Bounds on the spread of a 2a″ hole in nitrosyl chloride

Nitrosyl chloride, ClNO, lies in the yz plane, with z pointing from N to O and Cl on the +y side. It has Cl–N = 2.00 Å, N–O = 1.14 Å and ∠ClNO = 114°. Ĥ is the Coulomb Hamiltonian of 8 electrons (24 more are frozen) in 8 orbitals: 2a″² 3a″² 12a′² 13a′² of Hartree–Fock (RHF) in cc-pVDZ, and the span of their 4 most occupied MP2 natural virtuals. Its rounded integrals define a finite-basis problem, not the continuum one. Energies are in eV, with totals counted from E(RHF) = −588.713 Eh. The Fock levels are 2a″ −19.83 (58% on O), 3a″ −12.28, 12a′ −12.28, 13a′ −11.59 (57% on Cl), 4a″ 3.62 (57% on N), 14a′ 3.71 (52% on N), 15a′ 27.00 and 5a″ 27.14. Percentages are uncertified weights of orbitals on atoms and, below, of vectors in excitations i → a of the RHF determinant (only the largest are listed).

ψ is the lowest of 900 ¹A′ states (in Cs). An electron is suddenly removed from 2a″. Bound the probability F(t) that the ion is left less than t above ψ, from k Lanczos steps on the normalized hole state. Their diagonal and off-diagonal elements a_k and b_k are fixed by its first 2k energy moments (ψ comes from an untimed, verified diagonalization). Bounds are rounded outwards. Widths are taken from the printed bounds; other table entries, intermediate steps and diagnostics use unrounded values.

The 2a″ spin orbital has occupation 0.9671, and its hole spreads over 1176 ²A″ states with mean a₁ = 20.510, against Koopmans' 19.83. The variance, b₁² = 4.737², is 58% 2a″ 13a′ → 14a′, 15% 2a″ 3a″ → 4a″ and 13% 2a″² → 4a″. By Cantelli, F(13) ≤ 4.737²/(4.737² + 7.510²) ≈ 0.285 and F(37) ≥ 16.490²/(4.737² + 16.490²) ≈ 0.923.

With a₂ = 32.930 and b₂ = 8.402, the orthonormal polynomials at t = 25 are p₁ = 4.490/4.737 = 0.9479 and p₂ = (−7.930×0.9479 − 4.737)/8.402 = −1.4584. So a line at 25 can hold at most 1/(1 + 0.9479² + 1.4584²) ≈ 0.249. It does so when the Lanczos matrix is extended to 3×3 with the diagonal element 25 − 8.402×0.9479/(−1.4584) ≈ 30.5, which gives the rounded weights 0.7198 at 18.1, 0.2484 at 25 and 0.0318 at 40.8. By the Chebyshev–Markov–Stieltjes inequalities, its weight below t, without and with that line, encloses the true one: F(25) is in [0.719, 0.969]. No gap is needed.

The chain goes on with (a, b) = (41.4, 13.2), (51.2, 20.8), …, and 32 steps take 47 ms. The table bounds F(t), and its last row the most that any cell of a fine partition of the energy axis can hold:
t | k = 1 | k = 2 | k = 4 | k = 8 | k = 16 | k = 32
13 | [0, 0.285] | [0, 0.073] | [0, 0.009] | [0, 0.001] | [0, 0.001] | [0, 0.001]
17 | [0, 0.646] | [0, 0.444] | [0, 0.202] | [0, 0.111] | [0, 0.017] | [0, 0.001]
19 | [0, 0.908] | [0, 0.907] | [0.096, 0.855] | [0.238, 0.821] | [0.531, 0.699] | [0.604, 0.643]
21 | [0.010, 1] | [0.288, 0.949] | [0.608, 0.882] | [0.646, 0.866] | [0.678, 0.858] | [0.748, 0.840]
23 | [0.216, 1] | [0.585, 0.959] | [0.724, 0.908] | [0.756, 0.887] | [0.829, 0.862] | [0.851, 0.858]
25 | [0.473, 1] | [0.719, 0.969] | [0.769, 0.941] | [0.803, 0.911] | [0.845, 0.871] | [0.856, 0.859]
29 | [0.762, 1] | [0.826, 0.989] | [0.834, 0.985] | [0.853, 0.977] | [0.860, 0.970] | [0.902, 0.960]
37 | [0.923, 1] | [0.930, 1] | [0.953, 0.999] | [0.965, 0.996] | [0.973, 0.990] | [0.978, 0.983]
any one line | ≤ 1 | ≤ 0.93 | ≤ 0.84 | ≤ 0.76 | ≤ 0.66 | ≤ 0.56

Diagonalization (uncertified) finds the main lines 0.41 at 17.98 (37% 2a″ hole), 0.18 at 18.22 (58% 3a″ 13a′ → 14a′), 0.14 at 20.28 (31% 2a″ 3a″ → 4a″) and 0.097 at 28.63 (39% 2a″ 13a′ → 14a′). The widest interval left, at t = 21, is 0.72 eV from the line at 20.28. No line has half the weight, but 32 steps do not prove it.

For each hole, the same bounds on F at a window's two ends bound the weight in it:
hole | occupation | a₁ | b₁ | k | heaviest Ritz line | window | weight in it
2a″ | 0.967 | 20.51 | 4.74 | 32 | 0.465 at 17.99 | 16 to 20 | [0.625, 0.718]
3a″ | 0.988 | 12.77 | 3.60 | 32 | 0.919 at 11.79 | 10 to 14 | [0.918, 0.919]
12a′ | 0.992 | 12.76 | 3.45 | 32 | 0.734 at 11.67 | 10 to 14 | [0.918, 0.920]
13a′ | 0.961 | 12.30 | 1.26 | 32 | 0.799 at 12.32 | 10 to 14 | [0.991, 0.992]